Completing the square for H₄³⁺ as a piece of the simple cubic lattice

Nuclei 1–4, each of charge 1, are fixed at (0,0,0), (0,0,1), (0,1,1) and (1,1,1), in units of 1.5. An electron in ℝ³, at distances r₁, …, r₄ from them, has H = −½Δ − 1/r₁ − 1/r₂ − 1/r₃ − 1/r₄ in atomic units. We bound its ground energy E from below by an inequality that holds point by point.

Bounds are rounded outwards (lower ones down, upper ones up). Gaps, and the percentages of them closed, come from the printed numbers.

For any real vector field F, ‖∇ψ + Fψ‖² ≥ 0 shows that E is at least the infimum of W = V + ½div F − ½|F|², V being H's potential. With unit vectors uᵢ pointing away from the nuclei, div uᵢ = 2/rᵢ. So F = u₁ + u₂ + u₃ + u₄ cancels V exactly, but reaches |F| = 4 far away and proves only E ≥ −8.

The point group C₂ makes the sites within {1,4} and {2,3} equivalent. The distances are
site | to 1 | to 2 | to 3 | to 4
1 | 0 | 1.5 | 2.12 | 2.60
2 | 1.5 | 0 | 1.5 | 2.12

Keep those cusps but let F = Σ fᵢuᵢ weaken with tᵢ = rᵢ/(rᵢ + 1.5). Then V + ½div F = Σ [(fᵢ − Zᵢ)/rᵢ + ½uᵢ·∇fᵢ], Zᵢ being the charges. Tuning the coefficients, and then searching among round ones nearby, gives
f₁ = 1 − t₁ − 1.4t₁² + 0.5t₁t₂ + 0.4t₁t₃ + 0.2t₁t₄,
f₂ = 1 − 2.1t₂ − 2t₂² + 1.7t₂t₁ + 1.6t₂t₃ + 1.2t₂t₄,
and the others by symmetry. Far away every t is 1, so Σ fᵢ = 2×(−0.3) + 2×1.4 = 2.2 and W = −2.42. At some nearer points, in floating point, with W from the two rounded columns before it:
point | all tᵢ | all fᵢ | V + ½div F | ½F² | W
centroid | 0.48 0.38 0.38 0.48 | 0.40 0.68 0.68 0.40 | −2.421 | 0.114 | −2.535
midway 1–2 | 0.33 0.33 0.53 0.60 | 0.68 0.79 0.37 0.17 | −2.167 | 0.160 | −2.327
midway 2–3 | 0.53 0.33 0.33 0.53 | 0.30 0.77 0.77 0.30 | −2.321 | 0.070 | −2.391
midway 1–3 | 0.41 0.41 0.41 0.55 | 0.55 0.63 0.66 0.28 | −2.260 | 0.258 | −2.518
midway 1–4 | 0.46 0.46 0.46 0.46 | 0.47 0.56 0.56 0.47 | −2.138 | 0.424 | −2.562
At a nucleus W stays finite, but can depend on the direction of approach: −2.51 ± 0.05 at 1 and −2.19 ± 0.23 at 2. The lowest value that a search finds is −2.617, at the distances 1.6, 0.74, 1.8, 1.9 from the nuclei. Points prove nothing between them, so interval arithmetic covers space, up to symmetry, with about 70000 boxes, and proves W ≥ −2.62 in all of them and beyond. Hence E ≥ −2.62.

W is concave in the coefficients, so tuning them is a convex problem. The proved floors below come from unrounded coefficients, tuned with a penalty on their size and a margin far away to spare boxes; the last column is the optimum without those, on sample points and uncertified. If ten million boxes give no proof, the penalty is raised, and the table counts only the last try. Gaps are measured from the top of −2.4912 ≤ E ≤ −2.4883, which 12 Sturmian shells give in 1.4 s.
terms in fᵢ | coefficients | E ≥ | gap/(−E) | boxes | time | optimum
tᵢ | 2 | −4.15 | 67% | 2000 | 0.2 s | −4.12
up to tᵢ² | 4 | −3.59 | 44% | 9000 | 0.2 s | −3.54
up to tᵢ⁴ | 8 | −2.91 | 17% | 70000 | 0.4 s | −2.89
up to tᵢ², tᵢtⱼ | 10 | −2.61 | 4.9% | 100000 | 1.3 s | −2.60
up to tᵢ³, tᵢtⱼ | 12 | −2.569 | 3.2% | 200000 | 1.9 s | −2.561
up to tᵢ⁴, tᵢtⱼ, tᵢ²tⱼ, tᵢtⱼ² | 26 | −2.534 | 1.8% | 1000000 | 5.6 s | −2.532

From the optimum −3.54, two more powers of tᵢ close 62% of the gap, and the products tᵢtⱼ instead close 89%. Leaving out one product and its symmetric partners lowers the optimum −2.60 to −2.83 for t₁t₂ (1.5 apart), −2.71 for t₂t₃ (1.5 apart) and −2.67 for t₁t₃ (2.12 apart), but widens the fourth row's optimal gap by under a fifth for t₁t₄ (2.60 apart).